How low can the lattice energy of rigid-ion ZnBeO₂ be, over all crystal structures?

Ions are modelled as classical hard spheres with central point charges: Zn²⁺ of radius 0.6 Å, Be²⁺ of radius 0.35 Å and O²⁻ of radius 1.4 Å. Two ions that don't overlap have the energy Z_i Z_j/r, with r in Å, so the unit is e²/(4πε₀ Å), about 14.4 eV. The radii only define a model, which needn't reproduce a real compound. Bound E₀, the infimum of the Ewald energy per formula unit over all periodic arrangements with the composition ZnBeO₂, at any density and with any cell.

Bounds are rounded outwards (lower ones down, upper ones up), and the separate crystals' energies up. Gaps come from the printed bounds, as does the final percentage saved, which is rounded up.

Onsager spreads each charge over its ion's surface. By Newton's theorem no pair energy changes, and the total with the self-energies Z²/(2R) is a nonnegative field energy. So E₀ ≥ −(4/0.6 + 4/0.35 + 8/1.4)/2 ≈ −(6.6667 + 11.4286 + 5.7143)/2 ≥ −11.91. Shells of like sign may overlap, since that only lowers their repulsion. So the cations' shells can grow by δ if the anions' shrink by δ. The best δ solves 4/(0.6 + δ)² + 4/(0.35 + δ)² = 8/(1.4 − δ)², and δ = 0.47 gives E₀ ≥ −(4/1.07 + 4/0.82 + 8/0.93)/2 ≈ −(3.7383 + 4.878 + 8.6022)/2 ≥ −8.61.

The contact distances are Zn–Zn 1.2, Zn–Be 0.95, Zn–O 2, Be–Be 0.7, Be–O 1.75, O–O 2.8, and the radius ratios are 0.43 and 0.25. Each structure type (or its antitype) below has its free parameters tuned within a range and is shrunk until ions touch. Only the nearest shells are listed.
type | O around Zn | O around Be | touching, to 0.5% | volume (Å³) | E, at most
α-NaFeO₂ (c/a = 4.97) | 6 at 2.00, 6 at 3.44 | 6 at 1.98, 6 at 3.43 | Zn–O, O–O | 31.6 | −7.018
chalcopyrite (c/a = 1.62) | 4 at 2.00, 4 at 3.15 | 4 at 1.75, 4 at 3.30 | Zn–O, Be–O, O–O | 39.1 | −7.015
γ-LiFeO₂ (c/a = 1.99) | 6 at 2.00–2.01, 8 at 3.45 | 2 at 1.97, 4 at 2.00 | Zn–O, O–O | 31.9 | −6.998
The first is R-3m (hexagonal axes) with a = 2.803 and c/a = 4.972, Zn at (0, 0, 0), Be at (0, 0, 1/2), O at (0, 0, 0.249). Separate crystals, ZnO (rock salt type, −3.4951) + BeO (wurtzite type, −3.7539), give −7.249, which is lower.
The α-NaFeO₂ type lies 1.592 above the better smearing bound. No shells overlap in it, so all of that is field energy.

More generally, replace each pair energy by a smooth h_ij(r) that is no larger beyond contact. If the matrix of Fourier transforms ĥ_ij(k) is positive semidefinite, the sum of h over all pairs and self-pairs is a sum of squares over k, so E₀ ≥ −[h_ZnZn(0) + h_BeBe(0) + 2h_OO(0)]/2. A semidefinite program takes h_ij as a Gaussian-smoothed pair energy plus a polynomial in r² times a Gaussian, and interval arithmetic verifies it. Its dual is the relaxed optimum, a set of neighbour shells (uncertified, and counted only above 0.02 neighbours) that no crystal need have. Gaps are relative to the best lattice energy found.
method | O touching Zn | O touching Be | h_ZnZn(0), h_BeBe(0), h_OO(0) | lower bound | gap | seconds (per Gaussian width)
ionic radii | – | – | 6.667, 11.429, 2.857 | −11.91 | 64% | –
shifted radii | – | – | 3.738, 4.878, 4.301 | −8.61 | 19% | –
degree 3 | 5.43 | 6.21 | 2.928, 3.616, 4.327 | −7.599 | 4.8% | 0.6
degree 7 | 5.14 | 5.24 | 2.878, 3.499, 4.191 | −7.380 | 1.8% | 0.8
degree 15 | 4.9 | 5.3 | 2.8668, 3.4957, 4.1755 | −7.357 | 1.5% | 1.8
degree 23 | 4.9 | 5.29 | 2.8663, 3.4953, 4.1755 | −7.357 | 1.5% | 4.6
So −7.357 ≤ E₀ ≤ −7.249.

nearest shells | relaxed optimum | α-NaFeO₂ type
Zn around Zn | 10 at 3.04, 2.34 at 3.81 | 6 at 2.80, 6 at 4.85
Be around Zn | 1.76 at 2.80, 0.044 at 3.51 | 6 at 2.83, 6 at 3.98
O around Zn | 4.9 at 2.00, 8.21 at 3.50 | 6 at 2.00, 6 at 3.44
Be around Be | 9.36 at 2.57, 4.76 at 3.21 | 6 at 2.80, 6 at 4.85
O around Be | 5.29 at 1.75, 12.7 at 3.24 | 6 at 1.98, 6 at 3.43
O around O | 12.9 at 2.80, 9.97 at 4.28 | 9 at 2.80–2.81, 3 at 2.85
Without the hard cores between like charges, the bound falls to −7.686, and the optimum has O–O pairs at 2.40.

So forming ZnBeO₂ from the separate crystals above can save at most 1.5% of their lattice energy.